Ground-state phase diagram of the Ising model on the hcp lattice

The infinite hcp lattice consists of the integer points (x, y, z) with x − y ≡ 0 mod 3 for even z and x − y ≡ 1 mod 3 for odd z, with metric R² = x² + xy + y² + 2z². Each site has a spin σ = ±1, and H = Σ J σᵢσⱼ, counting each pair once, with couplings labelled by symmetry class.

class | R² | example | pairs per site
1 | 3 | (0,0,0) to (1,1,0), Δz = 0 | 3
1′ | 3 | (0,0,0) to (1,0,1), Δz = ±1 | 3
4′ | 9 | (0,0,0) to (3,0,0), Δz = 0 | 3

Bound the ground-state energy per site, E₀, for all real J₁, J₁′ and J₄′.

With spatial averages C = ⟨σᵢσⱼ⟩, the energy per site is E = 3J₁C₁ + 3J₁′C₁′ + 3J₄′C₄′. An inequality that holds in every state of a small cluster can be averaged over all the cluster's symmetry images. That makes it a linear constraint on these moments in any configuration, periodic or not. Below, a, b, c, … are the values on a cluster's sites, in order, and brackets give the classes of their pairs.

On the triangle a (0,0,0), b (3,0,0), c (1,1,0) [ac, bc in class 1; ab in 4′], ⟨(a+b−c)²⟩ = 3 − 4C₁ + 2C₄′ ≥ 1, as the sum is odd, so L₁ = 1 − 2C₁ + C₄′ ≥ 0.
On the equilateral triangle a (0,0,0), b (3,0,0), c (0,3,0) [all pairs in class 4′], (a+b+c)² ≥ 1 gives L₂ = 1 + 3C₄′ ≥ 0.
On (0,0,0), (1,1,0), (1,0,1) [ab in 1; ac, bc in 1′], (a+b−c)² ≥ 1 gives L₃ = 1 + C₁ − 2C₁′ ≥ 0.
On the sites of L₃, (a+b+c)² ≥ 1 gives L₄ = 1 + C₁ + 2C₁′ ≥ 0.
On (0,0,0), (1,1,0), (−1,2,0) [all pairs in class 1], (a+b+c)² ≥ 1 gives L₅ = 1 + 3C₁ ≥ 0.
On a (0,0,0), b (1,1,0), c (−1,2,0), d (0,3,0), e (1,0,1), f (0,2,1), add these lines, whose means follow the arrows:
  ab + ac + bc + ef → 4C₁
  −(ae + be + bf + cf) − 2df → −6C₁′
  −2ad → −2C₄′
  af − ce → 0, in a further class 2, with R² = 6
Over 2⁶ states the least sum is −4, so L₆ = 2 + 2C₁ − 3C₁′ − C₄′ ≥ 0.
On the sites of L₆, add:
  ab + ac + bc + ef → 4C₁
  2df + ae + be + bf + cf → 6C₁′
  −2ad → −2C₄′
  ce − af → 0, in class 2
Over 2⁶ states the least sum is −4, so L₇ = 2 + 2C₁ + 3C₁′ − C₄′ ≥ 0.

These, with the obvious 1 − C₄′ ≥ 0, enclose a polytope with 10 vertices. As E is linear, its least value at a vertex bounds E₀ from below.

vertex | k with Lₖ = 0 | C₁ | C₁′ | C₄′ | E
I | 1, 3, 6 | 1 | 1 | 1 | 3J₁ + 3J₁′ + 3J₄′
II | 1, 4, 7 | 1 | −1 | 1 | 3J₁ − 3J₁′ + 3J₄′
III | 2, 3, 5 | −1/3 | 1/3 | −1/3 | J₁′ − J₁ − J₄′
IV | 2, 4, 5 | −1/3 | −1/3 | −1/3 | −J₁ − J₁′ − J₄′
V | 5, 6 | −1/3 | 1/9 | 1 | (J₁′ + 9J₄′ − 3J₁)/3
VI | 5, 7 | −1/3 | −1/9 | 1 | (9J₄′ − 3J₁ − J₁′)/3
VII | 1, 2, 3 | 1/3 | 2/3 | −1/3 | J₁ + 2J₁′ − J₄′
VIII | 1, 2, 4 | 1/3 | −2/3 | −1/3 | J₁ − 2J₁′ − J₄′
IX | 3, 5, 6 | −1/3 | 1/3 | 1/3 | J₁′ + J₄′ − J₁
X | 4, 5, 7 | −1/3 | −1/3 | 1/3 | J₄′ − J₁ − J₁′

Periodic structures realize these:
I: σ = +1 everywhere.
II: σ = −1 only where z ≡ 0 mod 2 (2-site cell).
III: σ = −1 only where x + y + z ≡ 0 mod 2 (4-site cell).
IV: σ = −1 only where x + y ≡ 0 mod 2 (4-site cell, B19 order).
V: σ = +1 only where x + y ≡ 0 mod 3 (6-site cell).
VI: σ = −1 only where 2x + 3z ≡ 0, 3, 5 mod 6 (6-site cell).
VII: σ = −1 only where x − y ≡ 0, 1, 3, 4 mod 12 (8-site cell).
VIII: σ = −1 only where x − y ≡ 0, 3, 7, 10 mod 12 (8-site cell).
IX: σ = −1 only where y ≡ 0, 1 mod 4 (8-site cell).
X: σ = −1 only where y + 2z ≡ 0, 1 mod 4 (8-site cell).

As all 10 are realized, the bound is always exact. A realized vertex is a ground state wherever no adjacent vertex (in brackets) is lower, for example:
IV: J₁′ ≥ 0 (III), 2J₁ ≥ J₁′ (VIII), J₄′ ≥ 0 (X).
V: 3J₁ + 2J₁′ ≥ 0 (I), J₁′ ≤ 0 (VI), J₁′ ≥ 3J₄′ (IX).
VI: 3J₁ ≥ 2J₁′ (II), J₁′ ≥ 0 (V), J₁′ + 3J₄′ ≤ 0 (X).
VII: 2J₁ + J₁′ + 4J₄′ ≥ 0 (I), 2J₁ + J₁′ ≤ 0 (III), J₁′ ≤ 0 (VIII).
VIII: 2J₁ + 4J₄′ ≥ J₁′ (II), J₁′ ≥ 2J₁ (IV), J₁′ ≥ 0 (VII).
IX: 2J₁ + J₁′ + J₄′ ≥ 0 (I), J₄′ ≤ 0 (III), 3J₄′ ≥ J₁′ (V).
X: 2J₁ + J₄′ ≥ J₁′ (II), J₄′ ≤ 0 (IV), J₁′ + 3J₄′ ≥ 0 (VI).

The last table starts from the box in which each moment has its own range, and admits the Lₖ by cluster size. It counts the region's vertices and those that a structure realizes. The searches whose results were kept took 0.9 s.

inequalities | vertices | realized | relative volume
none | 8 | 2 | 5.28
up to 3 sites | 8 | 6 | 1.04
up to 6 sites | 10 | 10 | 1.00